Casimir inequalities for the spin-(½, ½, 5/2) Heisenberg triangular tube

Each cell n ∈ ℤ has spins aₙ, bₙ and cₙ of lengths ½, ½ and 5/2 (ħ = 1), and

H = Σₙ [4 (aₙ·aₙ₊₁ + bₙ·bₙ₊₁ + cₙ·cₙ₊₁) + aₙ·bₙ + bₙ·cₙ + aₙ·cₙ].

Bound the ground-state energy per cell, e, in exact rationals by adding angular momenta.

Bounds and percentage ranges are rounded outwards (lower ends down, upper ends up), but a fraction's decimal after ≈ is rounded to the nearest. The gap and percentages come from the printed bounds.

Averaged over n, let x = ⟨aₙ·aₙ₊₁ + bₙ·bₙ₊₁⟩/2, y = ⟨cₙ·cₙ₊₁⟩, z = ⟨aₙ·bₙ⟩ and u = ⟨aₙ·cₙ + bₙ·cₙ⟩/2, so that e = 8x + 4y + z + 2u. A block here is two groups of spins, with one coupling inside each and one between them. The pairs in a group of total length A add up to [A(A + 1) − Σs(s + 1)]/2, and groups of lengths A ≥ B have a scalar product in [−B(A + 1), AB]. A block's lowest level, averaged over its images under the lattice's symmetries, is a linear inequality on the means, and a linear program combines these.

Single bonds give x ≥ −3/4, y ≥ −35/4, z ≥ −3/4 and u ≥ −7/4, so e ≥ −6 − 35 − 3/4 − 7/2 = −181/4 = −45.25.

Blocks of three spins:
- a₂·(a₁ + a₃) ≥ −½×(1 + 1), so x ≥ −1/2 (the last optimum had −3/4).
- a₁·(c₁ + a₂) ≥ −½×(3 + 1), so x + u ≥ −2 (was −5/2).
- c₂·(c₁ + c₃) ≥ −5/2×(5 + 1), so y ≥ −15/2 (was −35/4).
- With a₁ + b₁ of length 0 or 1, 2 c₁·(a₁ + b₁) + 7 a₁·b₁ is at least 0 − 21/4 = −21/4 or −7 + 7/4 = −21/4, so 7z + 4u ≥ −21/4 (was −49/4).
Then e = (46/7)x + (10/7)(x + u) + 4y + (1/7)(7z + 4u) ≥ −23/7 − 20/7 − 30 − 3/4 = −1033/28 ≈ −36.8929. An optimal point is x = −1/2, y = −15/2, z = 3/28, u = −3/2.

Blocks of four spins:
- a₂·(a₁ + c₂ + a₃) ≥ −½×(7/2 + 1), so 2x + u ≥ −9/4 (was −5/2).
Then e = (36/7)x + (10/7)(2x + u) + 4y + (1/7)(7z + 4u) ≥ −18/7 − 45/14 − 30 − 3/4 = −1023/28 ≈ −36.5357. An optimal point is x = −1/2, y = −15/2, z = −1/28, u = −5/4. Such blocks of five or six gain nothing in x, y, z and u alone.

Bring in the uncoupled p = ⟨aₙ·cₙ₊₁ + bₙ·cₙ₊₁ + cₙ·aₙ₊₁ + cₙ·bₙ₊₁⟩/4 and q = ⟨cₙ·cₙ₊₂⟩, which must cancel in the end:
- With c₁ + a₂ + b₂ + c₃ of length 0, 1, 2, 3, 4, 5 or 6, 12 c₂·(c₁ + a₂ + b₂ + c₃) + 5 (c₁·a₂ + c₁·b₂ + c₁·c₃ + a₂·b₂ + a₂·c₃ + b₂·c₃) is at least −95/2, −169/2, −233/2, −275/2, −295/2, −305/2 or −305/2, so 24y + 5z + 24u + 20p + 5q ≥ −305/2.
- With a₂ + b₂ of length 0 or 1, −2 c₁·(a₂ + b₂) + 5 a₂·b₂ is at least 0 − 15/4 = −15/4 or −5 + 5/4 = −15/4, so 5z − 4p ≥ −15/4.
- c₁·c₃ ≤ 5/2×5/2, so q ≤ 25/4.
Then e = (28/5)x + (6/5)(2x + u) + (16/5)y + (1/30)(24y + 5z + 24u + 20p + 5q) + (1/6)(5z − 4p) − (1/6)q ≥ −14/5 − 27/10 − 24 − 61/12 − 5/8 − 25/24 = −145/4 = −36.25. An optimal point is x = −1/2, y = −15/2, z = 1/4, u = −5/4, p = 5/4, q = 25/4.

All two-group blocks of up to six among seven consecutive spins (ordered a₁, b₁, c₁, a₂, …), with 10 unknowns, stay at −145/4. The uncoupled p and q were picked with hindsight, by trying subsets of the means in this program's certificate.

From above, take products of blocks in which two groups at full length are coupled to their least total spin. The projection theorem gives the moments, and a bond between blocks has their product. Periods of 1, 2 and 3 cells were searched.
- Single spins, repeated every two cells: point a₁, b₁, c₂ up and c₁, a₂, b₂ down. Then x = −1/4, y = −25/4, z = 1/4 and u = −5/4, so e ≤ −117/4 = −29.25.
- Pairs: nothing lower was found.
- Up to four spins: nothing lower was found.

Numerically, weighted clusters of 9 spins certify e ≥ −35.289 (0.3 s for the best cluster tried), and a matrix-product state of bond dimension 32 certifies e ≤ −33.743 (2 s). The gap between the rational bounds −145/4 and −117/4 is 7.00, about 21% of |e| ≈ 33.743. By the numerical bounds, the rational lower bound's own error is 13 to 36% of that gap.

The matrix-product state has x = −0.4055, y = −7.1313, z = 0.1548, u = −1.0644, p = 0.9781 and q = 5.6436 (uncertified). Its excess over −145/4, which includes its own error, is the sum of each inequality's slack times its multiplier:

inequality | slack | multiplier | product
x ≥ −1/2 | 0.0945 | 28/5 | 0.5292
2x + u ≥ −9/4 | 0.3746 | 6/5 | 0.4495
y ≥ −15/2 | 0.3687 | 16/5 | 1.1798
24y + 5z + 24u + 20p + 5q ≥ −305/2 | 4.3572 | 1/30 | 0.1452
5z − 4p ≥ −15/4 | 0.6116 | 1/6 | 0.1019
q ≤ 25/4 | 0.6064 | 1/6 | 0.1011

These products, from the rounded means, add up to 2.5067.

With coupling J on the z and u bonds, e = 8x + 4y + Jz + 2Ju. Keep to coupled pairs. Other blocks then matter too:
- c₂·(c₁ + a₂ + b₂ + c₃) ≥ −5/2×(6 + 1), so y + u ≥ −35/4.
- c₂·(c₁ + a₂ + c₃) ≥ −5/2×(11/2 + 1), so 2y + u ≥ −65/4.

J | optimal x, y, z, u | e ≥
0 to 28/5 | −1/2, −15/2, −1/28, −5/4 | −34 − (71/28)J
28/5 to 16 | −1/4, −7, 1/4, −7/4 | −30 − (13/4)J